Relaxation rate of a kinetically constrained spin chain

In equilibrium the sites of an infinite chain independently hold 0 or 1, with probabilities 1/2 and 1/2. Site i is redrawn at rate 1 in the surroundings 1·1 and at rate 3 in the surroundings 0·1, 1·0 (the dot is site i), and is frozen otherwise. Bound the generator's gap Δ.

All bounds are rounded outwards (lower ones down, upper ones up). The percentage width comes from the printed bounds.

Minus the generator is H = Σhᵢ, where hᵢ = g(1 − average over site i), and the rate g depends on the context, which is written with a dot for that site. A site with 1 on its right is always mobile, so that string can spread to free any site, and only constants are invariant.

On 2 free sites (in parentheses) between fixed ones, the nonzero blocks of H are
0(00,01,10,11)1 (and 1 more with this spectrum): [[3,−3,0,0], [−3,6,0,−3], [0,0,1,−1], [0,−3,−1,4]]/2, characteristic polynomial x(2x³ − 14x² + 24x − 9), eigenvalues 0, 0.522, 1.87, 4.61
0(01,10,11)0: [[3,0,−3], [0,3,−3], [−3,−3,6]]/2, eigenvalues 0, 3/2, 9/2
1(00,01,10,11)1: [[6,−3,−3,0], [−3,4,0,−1], [−3,0,4,−1], [0,−1,−1,2]]/2, characteristic polynomial x(x − 2)(x² − 6x + 6), eigenvalues 0, 3 − √3, 2, 3 + √3

On 3 free sites, the slowest blocks of H are
0(000,001,010,011,100,101,110,111)1 (and 1 more with this spectrum): [[3,−3,0,0,0,0,0,0], [−3,6,0,−3,0,0,0,0], [0,0,4,−1,0,0,−3,0], [0,−3,−1,7,0,0,0,−3], [0,0,0,0,6,−3,−3,0], [0,0,0,0,−3,4,0,−1], [0,0,−3,0,−3,0,7,−1], [0,0,0,−3,0,−1,−1,5]]/2, characteristic polynomial x(16x⁷ − 336x⁶ + 2828x⁵ − 12216x⁴ + 28788x³ − 36198x² + 21762x − 4455), eigenvalues 0, 0.396, 1.29, 1.60, 3.32, …
0(001,010,011,100,101,110,111)0: [[3,0,−3,0,0,0,0], [0,6,−3,0,0,−3,0], [−3,−3,9,0,0,0,−3], [0,0,0,3,0,−3,0], [0,0,0,0,1,0,−1], [0,−3,0,−3,0,9,−3], [0,0,−3,0,−1,−3,7]]/2, characteristic polynomial x(2x² − 12x + 9)(8x⁴ − 104x³ + 408x² − 558x + 189), eigenvalues 0, 0.498, (6 − 3√2)/2, 1.99, 3.32, …

Upper bounds. A test function Σₓe^(ikx)uₓ gives Δ ≤ f/S, its Dirichlet form over its variance, per site. Below, [w] is 1 where the string w occurs and 0 elsewhere. For u = [000000] at k = 0, f sums probability × rate × |change|² over one direction of each move that contributes: 00000(1→0)1 1/128 × 3/2 × 1; 1(1→0)00000 1/128 × 3/2 × 1. S is the Fourier sum of the covariances at all distances. The best few distinct bounds from each length of string, with k the best multiple of π/2 or π/3 for each u:
u | mean | covariance at distance 0, 1, … | k | S | f | Δ ≤
[0] | 1/2 | 1/4 | 0 | 1/4 | 7/16 | 7/4
[00] | 1/4 | 3/16, 1/16 | 0 | 5/16 | 3/8 | 6/5
[01] | 1/4 | 3/16, −1/16 | 0 | 1/16 | 1/16 | 1
[000] | 1/8 | 7/64, 3/64, 1/64 | 0 | 15/64 | 3/16 | 4/5
[101] | 1/8 | 7/64, −1/64, 1/64 | π | 11/64 | 1/4 | 16/11
[0000] | 1/16 | 15/256, 7/256, 3/256, 1/256 | 0 | 37/256 | 3/32 | 24/37
[00000] | 1/32 | 31/1024, 15/1024, 7/1024, 3/1024, … | 0 | 83/1024 | 3/64 | 48/83
[000000] | 1/64 | 63/4096, 31/4096, 15/4096, 7/4096, … | 0 | 177/4096 | 3/128 | 32/59
Optimizing u on 2, 3, 7, 9 sites (2, 4, 64, 256 parameters, 0.4 s) gives Δ ≤ 0.751, 0.505, 0.312, 0.278 at k = 0.

Lower bounds. Let εₘ be the least nonzero level of m consecutive terms with the worst fixed boundary. Terms more than 1 apart commute, so their products are ≥ 0, and ‖h‖ ≤ 3. Squaring the block and adding its translates, as Knabe did, then gives Δ ≥ (mεₘ − 3)/(m − 1), which no length below makes positive. More flexibly, a semidefinite program makes Σᵢⱼhᵢhⱼ/(m − |i − j|) − γΣhᵢ/m + Y⊗1 − 1⊗Y ≥ 0 on the block, where Y acts on the excited states of m − 1 terms, within each class of strings that they connect. Over all translates Y cancels and only distant products are missing, so H² ≥ γH and Δ ≥ γ.
m | largest matrix | εₘ ≥ | that boundary | unknowns in Y | γ | seconds
2 | 4 | 0.5222 | 0…1 | 3 | fails (≈ −0.82) | 0.01
3 | 8 | 0.3960 | 0…1 | 21 | fails (≈ −0.090) | 0.01
4 | 16 | 0.3029 | 0…1 | 105 | 0.0637 | 0.03
5 | 32 | 0.2455 | 0…1 | 465 | 0.0899 | 0.1
6 | 64 | 0.2094 | 0…1 | 1953 | 0.0949 | 2
7 | 128 | 0.1853 | 0…1 | 8001 | 0.0963 | 77
8 | 256 | 0.1685 | 0…1 | – | not run | 0.1

What mattered at m = 6. Each version of that inequality is limited by a worst block state (uncertified), whose products at distance 0, 1, … add up to about the best γ, in units of its energy. With Y = 0 it has 7, 18, 25, 25, 18, 7% of its energy on successive terms (averaged over degenerate states), whereas Y forces equal shares.
version | % of its energy in the leading contexts | products by distance | γ
Y = 0 | 0·1: 44, 1·0: 44, 1·1: 12 | 2.749, −3.189, 0.175, 0.032, 0.005, 0.0004 | none
no products beyond distance 1 | 0·1: 37.6, 1·0: 37.6, 1·1: 24.8 | 2.503, −2.758 | none
full | 0·1: 42, 1·0: 42, 1·1: 16 | 2.6665, −2.7919, 0.1779, 0.0357, 0.0059, 0.0009 | 0.0949

So 0.0963 ≤ Δ ≤ 0.278, a width of 65% of the upper bound.